The second gap of the optical superlattice cos 4x + 2 cos 10x

An atom on the infinite line has H = −d²/dx² + V with V = cos 4x + 2 cos 10x, of period π, in recoil units. Bound the gap between bands 2 and 3.

Bounds are rounded outwards (lower ones down, upper ones up). Percentages, and bounds on the gap for this V, come from the printed numbers.

V is even, so by Floquet theory gap n lies between the levels aₙ and bₙ that grow out of cos nx and sin nx. Here they are a₂ and b₂, of period π. Subdividing the period proves V ≥ v = −2.83, against −3 from the amplitudes alone.

a₂ is the second level among 1, cos 2x, cos 4x, …, where
V × 1 = cos 4x + 2 cos 10x
V cos 2x = 0.5 cos 2x + 0.5 cos 6x + cos 8x + cos 12x
V cos 4x = 0.5 + cos 6x + 0.5 cos 8x + cos 14x
Twice the mean of f(H − E)g, for f and g up to cos 4x, is the matrix

  [−2E, 0, 1]
  [0, 4.5 − E, 0]
  [1, 0, 16 − E]

At E = 4.501 its pivots in Gaussian elimination (exact in sign) are −9.00, −0.00100 and 11.6. As two are negative, min–max gives a₂ < 4.501. On the omitted waves H − E ≥ q² + v − E, where q ≥ 6 is the wave number. So the Schur complement is at least the matrix minus Σ uuᵀ/(q² + v − E), with u each wave's column of couplings. For the lower bound take E = 4.466:

omitted | u | denominator
cos 6x | (0, 0.5, 1) | 36 − 2.83 − 4.466 = 28.704
cos 8x | (0, 1, 0.5) | 64 − 2.83 − 4.466 = 56.704
cos 10x | (2, 0, 0) | 100 − 2.83 − 4.466 = 92.704
cos 12x | (0, 1, 0) | 144 − 2.83 − 4.466 = 136.704
cos 14x | (0, 0, 1) | 196 − 2.83 − 4.466 = 188.704

The entries that change are
(1, 1): −8.932 − 4/92.704 ≈ −8.97515
(2, 2): 0.034 − 0.25/28.704 − 1/56.704 − 1/136.704 ≈ 0.00034
(2, 3): 0 − 0.5/28.704 − 0.5/56.704 ≈ −0.02624
(3, 3): 11.534 − 1/28.704 − 0.25/56.704 − 1/188.704 ≈ 11.48945

The pivots become −8.98, 0.000340 and 9.58. As only one is negative, a₂ ≥ 4.466.

b₂ is the lowest level among sin 2x, sin 4x, sin 6x, …, where
V sin 2x = −0.5 sin 2x + 0.5 sin 6x − sin 8x + sin 12x
V sin 4x = −sin 6x + 0.5 sin 8x + sin 14x
V sin 6x = 0.5 sin 2x − sin 4x + 0.5 sin 10x + sin 16x
Up to sin 6x the matrix is

  [3.5 − E, 0, 0.5]
  [0, 16 − E, −1]
  [0.5, −1, 36 − E]

At E = 3.493 its pivots are 0.00700, 12.5 and −3.29. As one is negative, b₂ < 3.493. For the lower bound take E = 3.467:

omitted | u | denominator
sin 8x | (−1, 0.5, 0) | 64 − 2.83 − 3.467 = 57.703
sin 10x | (0, 0, 0.5) | 100 − 2.83 − 3.467 = 93.703
sin 12x | (1, 0, 0) | 144 − 2.83 − 3.467 = 137.703
sin 14x | (0, 1, 0) | 196 − 2.83 − 3.467 = 189.703
sin 16x | (0, 0, 1) | 256 − 2.83 − 3.467 = 249.703

The entries that change are
(1, 1): 0.033 − 1/57.703 − 1/137.703 ≈ 0.008408
(1, 2): 0 + 0.5/57.703 ≈ 0.008665
(2, 2): 12.533 − 0.25/57.703 − 1/189.703 ≈ 12.523396
(3, 3): 32.533 − 0.25/93.703 − 1/249.703 ≈ 32.526327

The pivots become 0.00841, 12.5 and 2.61. As none is negative, b₂ ≥ 3.467.

So 0.973 ≤ a₂ − b₂ ≤ 1.034. With other numbers of waves in each sector:

waves | b₂ | a₂ | uncertainty/gap | time
2 | [3.466, 3.501] | [4.466, 4.501] | 7.0% | 2 ms
3 | [3.467, 3.493] | [4.466, 4.501] | 6.1% | 3 ms
4 | [3.4683, 3.4758] | [4.467, 4.493] | 3.4% | 2 ms
5 | [3.4683, 3.4758] | [4.4680, 4.4753] | 1.5% | 2 ms
6 | [3.4685128, 3.4685154] | [4.4680, 4.4753] | 0.73% | 2 ms
7 | [3.4685128, 3.4685153] | [4.4681729, 4.4681755] | 0.00051% | 2 ms

The gap therefore lies in [0.9996576, 0.9996627].

Perturbatively, a₂ − b₂ is about twice the amplitude for scattering from wave number −2 to 2. Keeping only forward steps:
−2 → 2: 0.5
Twice that is about 1.00, which is 1.00 times the true value.

Changing one amplitude:

amplitude of cos 10x | a₂ − b₂
−2 | [0.999, 1.000]
0 | [0.999, 1.000]
1 | [0.999, 1.000]
2 | [0.999, 1.000]
4 | [0.999, 1.000]
6 | [0.998, 0.999]